Density-matrix bounds for FSiC as C–Si–F bends, (5e, 5o)

The model geometry is Cs, with these bond lengths in Å: Si–C 1.73; Si–F 1.62. Angle: F–Si–C 135°. From there the angle C–Si–F is set to θ = 90°, 105°, 120°, 135°, 150°, 165° and 180°. At each point H is the Coulomb Hamiltonian of 5 electrons in the 5 natural orbitals of a ²A′ CASSCF/def2-SVP solution, with 12 inner orbitals (10 a′, 2 a″) kept full. This finite model is defined by its integrals in double precision, and its lower bounds say nothing about the continuum.

Orbitals at 135° (Cs labels; main atomic weights):
1 (a″): π(Si–C); C 2p 57%, Si 3p 41%
2 (a′): nonbonding; Si 3s 30%, C 2p 28%, C 2s 20%
3 (a′): on C; C 2p 80%, Si 3p 10%
4 (a′): mixed; C 2p 54%, Si 3p 21%
5 (a″): π*(Si–C); Si 3p 55%, C 2p 42%

E(θ) is H's lowest doublet eigenvalue, in millihartree (mEh) from −425.811 hartree. The correlation energy will mean its depth below Φ, the high-spin determinant of these orbitals with most weight in that state. How do the lower bounds hold up along this path, and what do they prove about its shape?

Energy bounds are rounded outwards (lower ones down, upper ones up). The gaps and percentages that follow come from the printed numbers.

⟨H⟩ is linear in the one- and two-electron density matrices (the moments), so its minimum under conditions that every state obeys is a lower bound, here certified in interval arithmetic. The minimizing moments are called the optimum. With annihilators a, occupations n = a†a and their total N, ⟨B†B⟩ ≥ 0 for any linear combination B of monomials aa (D), a†a† (Q) or a†a (G). For aaa (T1) or a†aa (T2), the three-electron terms cancel in ⟨B†B + BB†⟩ ≥ 0. With S_z = S = 1/2, the sum rules are ⟨X(N↑ − 3)⟩ = ⟨X(N↓ − 2)⟩ = ⟨XS₊⟩ = 0 for X = 1 or a†a.

Full CI gives the trial state Ψ (²A′), which is numerically exact, so the gaps below are the lower bounds' own slack.
θ | natural occupations | weight of Φ | correlation energy | E ≤
90° | 1.82 1.80 1.00 0.21 0.17 | 0.80 | 98.3 | −77.874
105° | 1.81 1.74 1.00 0.26 0.18 | 0.77 | 113 | −101.783
120° | 1.83 1.74 1.00 0.26 0.17 | 0.77 | 114 | −111.404
135° | 1.84 1.75 1.00 0.25 0.16 | 0.79 | 111 | −111.128
150° | 1.86 1.78 1.00 0.21 0.15 | 0.82 | 105 | −103.828
165° | 1.87 1.83 1.00 0.17 0.14 | 0.85 | 95.6 | −92.554
180° | 1.87 1.87 1.00 0.13 0.13 | 0.87 | 85.5 | −84.505

Lower bounds, with each gap as a share of the correlation energy:
θ | DQ | DQG | DQG+T1 | DQG+T1+T2
90° | −313 (239%) | −89.60 (12%) | −81.37 (3.6%) | −78.656 (0.80%)
105° | −341 (212%) | −112.74 (9.7%) | −105.34 (3.1%) | −102.528 (0.66%)
120° | −348 (208%) | −121.47 (8.8%) | −114.53 (2.7%) | −112.165 (0.67%)
135° | −342 (208%) | −120.48 (8.4%) | −113.82 (2.4%) | −111.926 (0.72%)
150° | −326 (212%) | −112.47 (8.2%) | −106.19 (2.2%) | −104.645 (0.78%)
165° | −302 (219%) | −100.01 (7.8%) | −94.57 (2.1%) | −93.337 (0.82%)
180° | −274.2 (222%) | −89.43 (5.8%) | −85.998 (1.7%) | −85.160 (0.77%)
mean seconds | 0.06 | 0.1 | 0.2 | 0.7

Next is the DQG optimum, uncertified. An eigenvalue is the least value of a condition's mean square over B with coefficients of norm 1 (– if above −10⁻⁵).
θ | DQG gap | largest difference from Ψ's occupations | T1 eigenvalue | T2 eigenvalue | gap closed by T1
90° | 11.726 | 0.063 | −0.039 | −0.047 | 70%
105° | 10.957 | 0.053 | −0.036 | −0.046 | 68%
120° | 10.066 | 0.044 | −0.032 | −0.043 | 69%
135° | 9.352 | 0.035 | −0.028 | −0.041 | 71%
150° | 8.642 | 0.030 | −0.026 | −0.038 | 73%
165° | 7.456 | 0.027 | −0.022 | −0.031 | 73%
180° | 4.925 | 0.013 | −0.014 | −0.022 | 70%

At 90°, where the DQG gap is largest in mEh, Ψ has the leading weights |22100⟩ 0.804, |11111⟩ 0.049, |20120⟩ 0.041 (digits are occupations of that point's natural orbitals, in order). The DQG optimum violates T1, for example on orbitals 1 [π(Si–C)] and 5 [π*(Si–C)]. For B = a₅↑a₁↓a₁↑ (braces are anticommutators), {B†, B} = n₁↑n₁↓n₅↑ + (1−n₁↑)(1−n₁↓)(1−n₅↑) = 1 − n₁↑ − n₁↓ − n₅↑ + n₁↑n₁↓ + n₁↑n₅↑ + n₁↓n₅↑ has the mean 0.017 in Ψ, but −0.022 in that optimum. Alone, this inequality gives E ≥ −89.23, closing 3.2% of the gap.

That optimum also violates T2, for example on orbitals 1 [π(Si–C)], 2 [mixed], 3 [on C], 4 [nonbonding] and 5 [π*(Si–C)]. Take B₁ = a†₅↓a₃↑a₂↑ and B₂ = a†₁↓a₄↑a₂↑.
rounded mean of | Ψ | DQG
{B₁†, B₁} = n₂↑n₃↑(1−n₅↓) + (1−n₂↑)(1−n₃↑)n₅↓ = n₅↓ + n₂↑n₃↑ − n₂↑n₅↓ − n₃↑n₅↓ | 0.836 | 0.823
{B₂†, B₂} = (1−n₁↓)n₂↑n₄↑ + n₁↓(1−n₂↑)(1−n₄↑) | 0.024 | −0.004
{B₁†, B₂} = [n₂↑ + (1−n₂↑)]a†₁↓a†₃↑a₅↓a₄↑ = a†₁↓a†₃↑a₅↓a₄↑ | 0.063 | 0.099
The last column's −0.004 for B₂ is already impossible, and the cross term makes it worse. For B = B₁ − 5B₂, ⟨B†B + BB†⟩ = 0.823 − 25×0.004 − 10×0.099 = −0.267, against 0.806 in Ψ. Alone, this 2×2 block gives E ≥ −89.46, closing 1.2% of the gap.

At 135°, Ψ has the leading weights |22100⟩ 0.791, |20120⟩ 0.069, |11111⟩ 0.046. The DQG optimum violates T2, for example on orbitals 1 [π(Si–C)], 2 [nonbonding], 4 [mixed] and 5 [π*(Si–C)]. Take B₁ = a†₂↑a₁↓a₁↑ and B₂ = a†₄↑a₅↑a₁↓.
rounded mean of | Ψ | DQG
{B₁†, B₁} = n₁↑n₁↓(1−n₂↑) + (1−n₁↑)(1−n₁↓)n₂↑ = n₂↑ + n₁↑n₁↓ − n₁↑n₂↑ − n₁↓n₂↑ | 0.115 | 0.099
{B₂†, B₂} = n₁↓(1−n₄↑)n₅↑ + (1−n₁↓)n₄↑(1−n₅↑) | 0.040 | 0.022
{B₁†, B₂} = −[n₁↓ + (1−n₁↓)]a†₁↑a†₄↑a₅↑a₂↑ = −a†₁↑a†₄↑a₅↑a₂↑ | −0.056 | −0.067
In the last column the cross term's size exceeds the Cauchy–Schwarz limit √(0.099×0.022) = 0.047. For B = B₁ + 2B₂, ⟨B†B + BB†⟩ = 0.099 + 4×0.022 − 4×0.067 = −0.081, against 0.051 in Ψ. Alone, this 2×2 block gives E ≥ −120.17, closing 3.3% of the gap.

That optimum also violates T1, for example on orbitals 1 [π(Si–C)] and 5 [π*(Si–C)]. For B = a₅↑a₁↓a₁↑, {B†, B} = n₁↑n₁↓n₅↑ + (1−n₁↑)(1−n₁↓)(1−n₅↑) = 1 − n₁↑ − n₁↓ − n₅↑ + n₁↑n₁↓ + n₁↑n₅↑ + n₁↓n₅↑ has the mean 0.007 in Ψ, but −0.013 in that optimum. Alone, this inequality gives E ≥ −120.20, closing 3.0% of the gap.

At 180°, Ψ has the leading weights |22100⟩ 0.874, |11111⟩ 0.046, |20120⟩ 0.030. The DQG optimum violates T1, for example on orbitals 1 [mixed], 2 [π(Si–C)] and 4 [π*(Si–C)]. Take B₁ = a₄↑a₁↓a₁↑ and B₂ = a₄↑a₂↓a₂↑.
rounded mean of | Ψ | DQG
{B₁†, B₁} = n₁↑n₁↓n₄↑ + (1−n₁↑)(1−n₁↓)(1−n₄↑) = 1 − n₁↑ − n₁↓ − n₄↑ + n₁↑n₁↓ + n₁↑n₄↑ + n₁↓n₄↑ | 0.061 | 0.071
{B₂†, B₂} = n₂↑n₂↓n₄↑ + (1−n₂↑)(1−n₂↓)(1−n₄↑) | 0.012 | −0.003
{B₁†, B₂} = [n₄↑ + (1−n₄↑)]a†₁↑a†₁↓a₂↓a₂↑ = a†₁↑a†₁↓a₂↓a₂↑ | 0.026 | 0.024
The last column's −0.003 for B₂ is already impossible, and the cross term makes it worse. For B = B₁ − 2B₂, ⟨B†B + BB†⟩ = 0.071 − 4×0.003 − 4×0.024 = −0.037, against 0.005 in Ψ. Alone, this 2×2 block, the better of two tried, gives E ≥ −89.26, closing 3.5% of the gap.

One point's lower bound and another's upper bound enclose E(180°) − E(120°), which the trial energies put at 26.899.
conditions | at least | at most | width over that
DQG | −89.43 − (−111.404) = 21.974 | −84.505 − (−121.47) = 36.965 | 56%
DQG+T1 | −85.998 − (−111.404) = 25.406 | −84.505 − (−114.53) = 30.025 | 17%
DQG+T1+T2 | −85.160 − (−111.404) = 26.244 | −84.505 − (−112.165) = 27.66 | 5.3%
Even the last rung cannot show that 120° is lower than 135°.